Critical couplings of the well r²/(1 + r²)³, from Birman–Schwinger traces

In the continuum in three dimensions, H = −∇² − g v(r) (ħ = 1, mass ½), with v(r) = r²/(1 + r²)³. Bound states with ℓ = 0 appear at couplings g₁ < g₂ < …. Bound the first two from the sums Tₙ = Σⱼ gⱼ⁻ⁿ, then repeat for ℓ = 1 and for ℓ = 2.

Bounds are rounded outwards (lower ones down, upper ones up). Percentages come from the printed numbers.

At zero energy the radial function is f, with f″ + 2f′/r = −g v f and f(0) = 1. It decays when the Jost function D(g) = f(∞) vanishes. Expanding f = Σ(−g)ⁿfₙ gives f₀ = 1 and fₙ₊₁(r) = ∫₀^r s v(s) [1 − s/r] fₙ(s) ds, and these nested integrals were enclosed with piecewise Taylor polynomials in 1.2 s. With D = Σ(−g)ⁿdₙ:

d₁ = ∫ r v dr = 1/4 = 0.25
d₂ ≈ 0.01508695, d₃ ≈ 0.0004044370, d₄ ≈ 6.117443×10⁻⁶, d₅ ≈ 5.941353×10⁻⁸

Decimals are shown rounded, and later steps use unrounded values. D is the determinant Π(1 − g/gⱼ) of a positive kernel, so T₁ = d₁, T₂ = d₁T₁ − 2d₂, and so on by Newton's identities:

T₂ ≈ 0.06250000 − 0.03017391 ≈ 0.03232609
T₃ ≈ 0.008081523 − 0.003771738 + 0.001213311 ≈ 0.005523096
T₄ ≈ 0.00138077397 − 0.00048770226 + 0.00010110924 − 0.00002446977 ≈ 0.0009697112
T₅ ≈ 0.0001709427

Positivity means Tₙ^(−1/n) < g₁ < Tₙ₋₁/Tₙ. By Bonferroni's inequalities, the first zero of D cut off at order n is a lower bound for odd n and an upper one for even n. A validated node count gives 5.668188 < g₁ < 5.668189, and brackets give each printed bound's relative error, from the middle of that interval.

n | Tₙ^(−1/n) | Tₙ₋₁/Tₙ | zero at order n
1 | 4.00 (29%) | none | 4.00 (29%)
2 | 5.56 (1.9%) | 7.74 (37%) | 6.75 (19%)
3 | 5.657 (0.20%) | 5.86 (3.4%) | 5.617 (0.90%)
4 | 5.6668 (0.024%) | 5.696 (0.49%) | 5.6712 (0.053%)
5 | 5.66800 (0.0033%) | 5.6728 (0.081%) | 5.66807 (0.0021%)

Four traces also define a 2×2 Ritz problem, (T₁ − gT₂)(T₃ − gT₄) = (T₂ − gT₃)², or g² − 75.84134g + 398.6269 = 0. Its roots G₁ ≈ 5.6817 and G₂ ≈ 70.160 give g₁ ≤ 5.682, 2.0 times closer than T₃/T₄, and g₂ ≤ 70.2. Taking G₂⁻⁴ ≈ 4.13×10⁻⁸ out of T₄ raises that trace's bound from 5.666819 to g₁ ≥ 5.666880, which removes 4.5% of its error. Taking G₁⁻² ≈ 0.030977 out of T₂ gives g₂ ≥ 27.2, which is 16% below the node count's g₂ ≈ 32.392.

For ℓ = 1, the kernel is [1 − (s/r)³]/3:
d₁ = ∫ r v dr/3 = 1/12 ≈ 0.08333333
d₂ ≈ 0.002632855, d₃ ≈ 0.00004453655, d₄ ≈ 4.714319×10⁻⁷
T₂ ≈ 0.006944444 − 0.005265711 ≈ 0.001678733
T₃ ≈ 0.000139894457 − 0.000219404623 + 0.000133609656 ≈ 0.00005409949
T₄ ≈ 4.5082908×10⁻⁶ − 4.4198627×10⁻⁶ + 3.7113793×10⁻⁶ − 1.8857277×10⁻⁶ ≈ 1.914080×10⁻⁶
Then g² − 239.7697g + 5899.799 = 0, so 26.88 ≤ g₁ ≤ 27.84 and, from T₂, 50.7 ≤ g₂ ≤ 212.

For ℓ = 2, the kernel is [1 − (s/r)⁵]/5:
d₁ = ∫ r v dr/5 = 1/20 = 0.05
d₂ ≈ 0.001057993, d₃ ≈ 0.00001289820, d₄ ≈ 1.036400×10⁻⁷
T₂ ≈ 0.002500000 − 0.002115986 ≈ 0.0003840140
T₃ ≈ 0.000019200699 − 0.000052899651 + 0.000038694585 ≈ 4.995633×10⁻⁶
T₄ ≈ 2.497816697×10⁻⁷ − 4.062841006×10⁻⁷ + 6.449097568×10⁻⁷ − 4.145601311×10⁻⁷ ≈ 7.384719×10⁻⁸
Then g² − 521.4479g + 30074.92 = 0, so 60.6 ≤ g₁ ≤ 66.1 and, from T₃, 86 ≤ g₂ ≤ 456.

In these two cases node counts give g₁ ≈ 27.053 and 61.892, and g₂ ≈ 69.394 and 119.83, so g₂/g₁ goes from 5.71 to 2.57 and 1.94. Bargmann's 1/T₁ now falls short of g₁ by 56% and 68%, and T₂^(−1/2) by 9.8% and 18%. These intervals don't order the second ℓ = 0 level and the first ℓ = 2 level, which the node count puts at g ≈ 32.392 and 61.892.